The equation of state of the Kondo lattice model on the ladder with decorated rungs

Spin-½ electrons move on an infinite one-dimensional lattice with sites A, B and C in each cell. Each site i also has a localized spin ½, labelled i′. Each cell's bonds, with the far end's cell offset in brackets, are of two types:
  α (legs): A–A(1), C–C(1)
  β (rungs): A–B, B–C
Coordination numbers are 3 for A and C, and 2 for B.

  H = −Σ_bonds t T_ij + Σ_sites J_K S_i·S_i′,

with T_ij = Σ_σ (c†_iσ c_jσ + h.c.), n_i = n_i↑ + n_i↓ and S_i the spin at i. Here t = 1 and J_K = 3. Let e(n) be the ground-state energy per site at n electrons per site. What do bounds on it prove about the chemical potential, the charge gap at n = 2/3 and phase separation?

Bounds are rounded outwards (lower ones down, upper ones up), the lines' intercepts down and trial values Φ up; a tiny safety margin can shift even round values. Percentages come from the printed numbers.

Lower bounds come from Anderson's argument. In a symmetry-averaged state equivalent terms have equal means, so one cell of H − μ Σ n_i has the same mean as any cluster operator h with the same total coefficient for each type of term. That mean is at least the lowest level of h over all particle numbers. The equivalent sites are A ~ C. The coefficients are optimized on the sites A0 B0 A1, and then on A0 A1 B1 C1 A2, there with T_ij and S_i·S_j allowed on further pairs, in 2 s a point. Sites are named by position, so B1 is site B of cell 1. Upper bounds are from matrix-product states of bond dimension up to 56. The gap between the two is given relative to the energy that the upper bound gains over uncorrelated sites, filled at random so as to minimize just the on-site terms.

At n = 2/3, with sites numbered from 1 as listed, the coefficients on three sites, at μ = −1.7, round to
  h = −2 T_13 − 2 T_12 + 4.71 S_1·S_1′ + 1.29 S_3·S_3′ + 3 S_2·S_2′ + 2.8 n_1 + 0.6 n_3 + 1.7 n_2.
With 0, 1, 2, … electrons the lowest levels are about 0.00, −2.94, −3.614, −3.603, −1.57, 2.56, 10.20. The proved minimum gives e ≥ [−3.6138 − 1.7 × 2]/3 ≥ −2.338.

The table's other lower bounds, including all those on 5 sites, come from separate certificates that are not shown. Unless stated otherwise, what follows uses the better lower bound in each row. Each certificate holds at every density, as a line of slope μ below e(n).
n | lower bound, 3 sites | lower bound, 5 sites | upper bound | uncorrelated sites | gap | the better bound's line
1/6 | −0.732 | −0.715 | −0.649 | −0.375 | 24% | −0.001 − 4.284n
1/3 | −1.464 | −1.301 | −1.205 | −0.750 | 21% | −0.272 − 3.089n
1/2 | −1.928 | −1.772 | −1.680 | −1.125 | 17% | −0.532 − 2.48n
2/3 | −2.338 | −2.142 | −2.029 | −1.500 | 21% | −0.8 − 2.014n
5/6 | −2.608 | −2.428 | −2.312 | −1.875 | 27% | −1.263 − 1.398n
1 | −2.812 | −2.567 | −2.550 | −2.250 | 5.7% | −2.567
7/6 | −2.608 | −2.428 | −2.312 | −1.875 | 27% | −4.059 + 1.398n
Exactly, e(0) = 0 and e(2) = 0.

Since e is convex, its slopes on either side of n lie between those of any chords to a lower and a higher density. The best chords give:
  n = 1/6: μ ≥ (−0.715 − 0)/(1/6) ≥ −4.29 and μ ≤ (−1.205 + 0.715)/(1/6) ≤ −2.94
  n = 1/3: μ ≥ (−1.301 − 0)/(1/3) ≥ −3.91 and μ ≤ (−1.680 + 1.301)/(1/6) ≤ −2.27
  n = 1/2: μ ≥ (−1.772 + 0.649)/(1/3) ≥ −3.37 and μ ≤ (−2.312 + 1.772)/(1/3) ≤ −1.62
  n = 2/3: μ ≥ (−2.142 + 1.680)/(1/6) ≥ −2.78 and μ ≤ (−2.550 + 2.142)/(1/3) ≤ −1.22
  n = 5/6: μ ≥ (−2.428 + 1.680)/(1/3) ≥ −2.25 and μ ≤ (−2.550 + 2.428)/(1/6) ≤ −0.73
  n = 1: μ ≥ (−2.567 + 2.312)/(1/6) ≥ −1.53 and μ ≤ (−2.312 + 2.567)/(1/6) ≤ 1.53
  n = 7/6: μ ≥ (−2.428 + 2.550)/(1/6) ≥ 0.73 and μ ≤ (0 + 2.428)/(5/6) ≤ 2.92
The charge gap at n = 2/3, the jump of the slope, is at most −1.22 + 2.78 = 1.56. Chords cannot show that it is positive.

If two densities coexist, e is linear between them. That rules out these pairs, and any that enclose them:
  0 and 1/2: mixed with weights 2/3 and 1/3, they have energy at least −0.591, but e(1/6) ≤ −0.649;
  1/6 and 2/3: mixed with weights 2/3 and 1/3, they have energy at least −1.191, but e(1/3) ≤ −1.205;
  1/3 and 5/6: mixed with weights 2/3 and 1/3, they have energy at least −1.677, but e(1/2) ≤ −1.680;
  1/2 and 1: mixed with weights 1/3 and 2/3, they have energy at least −2.302, but e(5/6) ≤ −2.312;
  5/6 and 7/6: mixed with weights 1/2 and 1/2, they have energy at least −2.428, but e(1) ≤ −2.550;
  1 and 2: mixed with weights 5/6 and 1/6, they have energy at least −2.140, but e(7/6) ≤ −2.312.

At a given μ the density minimizes e − μn. A line a + sn and a trial value Φ of e − μn then require a + (s − μ)n ≤ Φ.
  At μ = −3 the state with n = 1/3 reaches −0.205, so n ≥ (−0.205 + 0.001)/(−4.284 + 3) ≥ 0.15 and n ≤ (−0.205 + 0.800)/(−2.014 + 3) ≤ 0.61.
  At μ = −2 the state with n = 2/3 reaches −0.695, so n ≥ (−0.695 + 0.272)/(−3.089 + 2) ≥ 0.38 and n ≤ (−0.695 + 2.567)/(0 + 2) ≤ 0.94.
  At μ = −1 the state with n = 1 reaches −1.550, so n ≥ (−1.550 + 0.800)/(−2.014 + 1) ≥ 0.73 and n ≤ (−1.550 + 2.567)/(0 + 1) ≤ 1.02.
  At μ = 0.5 the state with n = 1 reaches −3.050, so n ≥ (−3.050 + 2.567)/(0 − 0.5) ≥ 0.96 and n ≤ (−3.050 + 4.059)/(1.398 − 0.5) ≤ 1.13.